Moment hierarchy for the spin-3/2 Heisenberg model on a five-coordinated trigonal net, J = (1, 0.4, 0.2)

Spins 3/2 sit on an infinite five-coordinated trigonal net. Its 3D cell has six sites (A1 to A6), and A6(1,0,−1) is A6 shifted by (1,0,−1) cells. Each cell's 15 bonds form three symmetry classes:
class 1, J₁ = 1: A1–A6(1,0,−1), A2–A5(1,1,0), A3–A4 (making dimers)
class 2, J₂ = 0.4: A1–A2(0,0,−1), A1–A4, A2–A3(0,1,0), A3–A6, A4–A5(0,1,0), A5–A6(0,0,−1) (making hexagons)
class 3, J₃ = 0.2: A1–A2, A1–A4(1,0,0), A2–A3, A3–A6(1,0,0), A4–A5, A5–A6 (making hexagons)
H = Σ J Sᵢ·Sⱼ counts each bond once, with ħ = 1. Bound the ground-state energy per site, e.

Bounds and proved ranges are rounded outwards (lower ends down, upper ends up), and a tiny safety margin can shift even round values. Gaps and percentages come from the printed numbers.

Let c₁, c₂, c₃ be the means of ⟨S·S⟩ over each class. Then e = 0.5 c₁ + 0.4 c₂ + 0.2 c₃. Squares give a first bound. Their four-spin terms cancel by S×S = iS, and an unbonded pair is given its extreme S·S.
Let S be A1's spin, and L₁ the spin of A6(1,0,−1), L₂ the sum over A2(0,0,−1), A4 and L₃ the sum over A2, A4(1,0,0). For U = −3.9 S − 1.5 L₁ − 0.6 L₂ − 0.3 L₃ + iS×(L₁ + 0.4 L₂ + 0.2 L₃) and V = 5.9 + S·(L₁ + 0.4 L₂ + 0.2 L₃),
  0 ≤ U†·U + V² = 91.8475 + 27.3 S·L₁ + 11.88 S·L₂ + 6.1 S·L₃ + 6L₁² + 4.8 L₁·L₂ + 2.4 L₁·L₃ + 0.96 L₂² + 0.96 L₂·L₃ + 0.24 L₃².
On average S·L₁ = c₁, S·L₂ = 2c₂, S·L₃ = 2c₃, L₁² = 3.75, L₁·L₂ ≤ 4.5, L₁·L₃ ≤ 4.5, L₂² ≤ 12, L₂·L₃ ≤ 9 and L₃² ≤ 12, so 27.3 c₁ + 23.76 c₂ + 12.2 c₃ ≥ −169.7875.
Multiplying by 1/61 gives e ≥ −2.78341 + R, with the remainder R = 0.05246 c₁ + 0.0105 c₂ (rounded away from zero). Since c₁ ≥ −15/4 and c₂ ≥ −15/4, R ≥ −0.2361. So e ≥ −3.0196.

Any state bounds e from above. These repeat a unit along the given cell vectors, perhaps with commuting or disjoint gates on top, so that interval arithmetic can evaluate them on the infinite lattice.
optimized unit | repeated by | e ≤
six unentangled spins | (1,0,0) (0,1,0) (0,0,1) | −2.475 + 10⁻⁶
six spins with 15 commuting gates exp(−iθSᶻSᶻ), one a bond, in local axes | (1,0,0) (0,1,0) (0,0,1) | −2.7333
one 6-site cluster | (1,0,0) (0,1,0) (0,0,1) | −2.7150
one 6-site cluster joined by three 2-site gates | (1,0,0) (0,1,0) (0,0,1) | −2.7493

The matrix ⟨P†Q⟩ over any list of operators is positive semidefinite in every state. A ground state averaged over symmetries keeps its energy, so entries can be equated under translations and 6 point operations, and many vanish or coincide by spin symmetries and time reversal. Optimizing over the remaining entries, or moments, is a semidefinite program, whose dual certificate is verified in interval arithmetic. The list is centred on A1, with 1 included, and reach is the sum of an operator's sites' distances from the centre, in bonds. For example, with A1, A6(1,0,−1), A4 as sites 0 to 2, the matrix's real part, summed over components, includes
P \ Q | S₀ | S₁ | S₂ | iS₀×S₁ | iS₀×S₂
S₀ | 15/4 | c₁ | c₂ | −c₁ | −c₂
S₁ | c₁ | 15/4 | ⟨S₁·S₂⟩ | c₁ | 0
S₂ | c₂ | ⟨S₁·S₂⟩ | 15/4 | 0 | c₂
iS₀×S₁ | −c₁ | c₁ | 0 | 225/16 − c₁ − ⟨(S₀·S₁)²⟩ | (15/4)⟨S₁·S₂⟩ − Re⟨(S₀·S₁)(S₀·S₂)⟩
iS₀×S₂ | −c₂ | 0 | c₂ | (15/4)⟨S₁·S₂⟩ − Re⟨(S₀·S₁)(S₀·S₂)⟩ | 225/16 − c₂ − ⟨(S₀·S₂)²⟩

rung | operators added (how many) | moments | e ≥ | relative gap to −2.7493 | uncertified c₁, c₂, c₃ | seconds
1 | Sᵢ to reach 1 (6) | 11 | −4.1251 | 50% | −3.75, −3.75, −3.75 | <0.1
2 | Sᵢ to reach 2 (22) | 69 | −4.1251 | 50% | −3.75, −3.75, −3.75 | <0.1
3 | Sᵢ·Sⱼ on bonds to reach 3 (25) | 230 | −4.1251 | 50% | −3.75, −3.75, −3.75 | <0.1
4 | Sᵢ×Sⱼ on bonds to reach 1 (5) | 230 | −2.9016 | 5.5% | −2.99, −2.42, −2.18 | <0.1
5 | rank-2 SᵢSⱼ on bonds to reach 1 (5) | 230 | −2.9016 | 5.5% | −2.99, −2.42, −2.18 | <0.1
6 | products of spins two steps apart to reach 2 (78) | 1148 | −2.8424 | 3.4% | −2.98, −2.33, −2.10 | 0.7
7 | three-spin products to reach 2 (40) | 1278 | −2.8359 | 3.1% | −2.96, −2.33, −2.11 | 0.9
8 | Sᵢ to reach 3 (59); Sᵢ·Sⱼ on bonds to reach 5 (85); Sᵢ×Sⱼ on bonds to reach 3 (25); rank-2 SᵢSⱼ on bonds to reach 3 (25) | 4061 | −2.8065 | 2.1% | −2.93, −2.31, −2.11 | 17
Rank 2 is the symmetric traceless part of the tensor product, and pairs two steps apart get all three products. Three-spin products live on connected triples, as Sᵢ(Sⱼ·Sₖ) and Sᵢ·(Sⱼ×Sₖ). The levels of a two-arm star require 2c₃ ≥ −6, but rungs 1, 2 and 3 have −7.50, −7.50 and −7.50. Rung 4 has −4.36.

Starting from rung 7's −2.8359, each group of operators is either dropped or extended by one shell, and the extensions' gains were used to choose rung 8:
operators | e ≥ if dropped | next reach (how many) | moments | e ≥ if extended
Sᵢ | −2.9027 | 3 (59) | 2292 | −2.8122
Sᵢ·Sⱼ on bonds | −2.8418 | 5 (85) | 2639 | −2.8351
Sᵢ×Sⱼ on bonds | −2.8518 | 3 (25) | 2073 | −2.8158
rank-2 SᵢSⱼ on bonds | −2.8359 | 3 (25) | 2073 | −2.8359
products of spins two steps apart | −2.8931 | not run | – | –
three-spin products | −2.8424 | not run | – | –
Dropping Sᵢ costs most, 0.0668 or 77% of that rung's gap. Of the extensions that were run, that of Sᵢ gains most, 0.0237 or 27% of that rung's gap. Adding Sᵢ×Sⱼ on bonds gained 1.2235 at first, but only 0.0159 of that is lost by dropping them now.

Rung 8 raises the −3.0196 worked out above to −2.8065, with a separate certificate that isn't printed. So −2.8065 ≤ e ≤ −2.7493, which is 0.2743 to 0.3315 below the unentangled state's −2.475. Quantum Monte Carlo on 1296 sites at temperature 1/20 gives an uncertified −2.7763 ± 0.0008, 53% of the way from the lower bound to the upper. Minimizing and maximizing a mean under rung 7 and e ≤ −2.7493 bounds it too.
symmetry-averaged mean | rung 8, uncertified | best trial state | proved range
c₁ | −2.926 | −2.897 | −3.307 to −2.508
c₂ | −2.305 | −2.291 | −2.646 to −1.825
c₃ | −2.107 | −1.924 | −2.519 to −1.395
S·S on A1–A3 (2 steps) | 2.042 | not run | 1.575 to 2.237
S·S on A1–A3(0,0,−1) (2 steps) | 1.979 | not run | 1.253 to 2.232
S·S on A1–A6(1,0,0) (3 steps) | −1.969 | not run | −2.730 to −0.748
S·S on A1–A6(1,1,−1) (3 steps) | −1.984 | not run | not run
S·S on A1–A1(0,1,0) (4 steps) | 1.990 | not run | not run

At other values of J₂, rung 7 and a state with commuting gates, its repeating unit and angles chosen afresh for each row, give these bounds, beside the rung's uncertified means:
J₂ | e ≥ | e ≤ | relative gap | c₁ | c₂ | c₃ | S·S on A1–A3
−0.2 | −2.1193 | −1.9204 | 10% | −3.42 | 1.02 | −1.04 | −0.88
0 | −2.0514 | −1.9060 | 7.6% | −3.44 | −1.12 | −1.67 | 1.13
0.2 | −2.3944 | −2.2953 | 4.3% | −3.15 | −2.05 | −2.06 | 1.91
0.6 | −3.3169 | −3.2004 | 3.6% | −2.83 | −2.47 | −2.11 | 2.11
0.8 | −3.8201 | −3.6854 | 3.7% | −2.72 | −2.56 | −2.08 | 2.11
1.2 | −4.8662 | −4.6865 | 3.8% | −2.54 | −2.66 | −2.01 | 2.09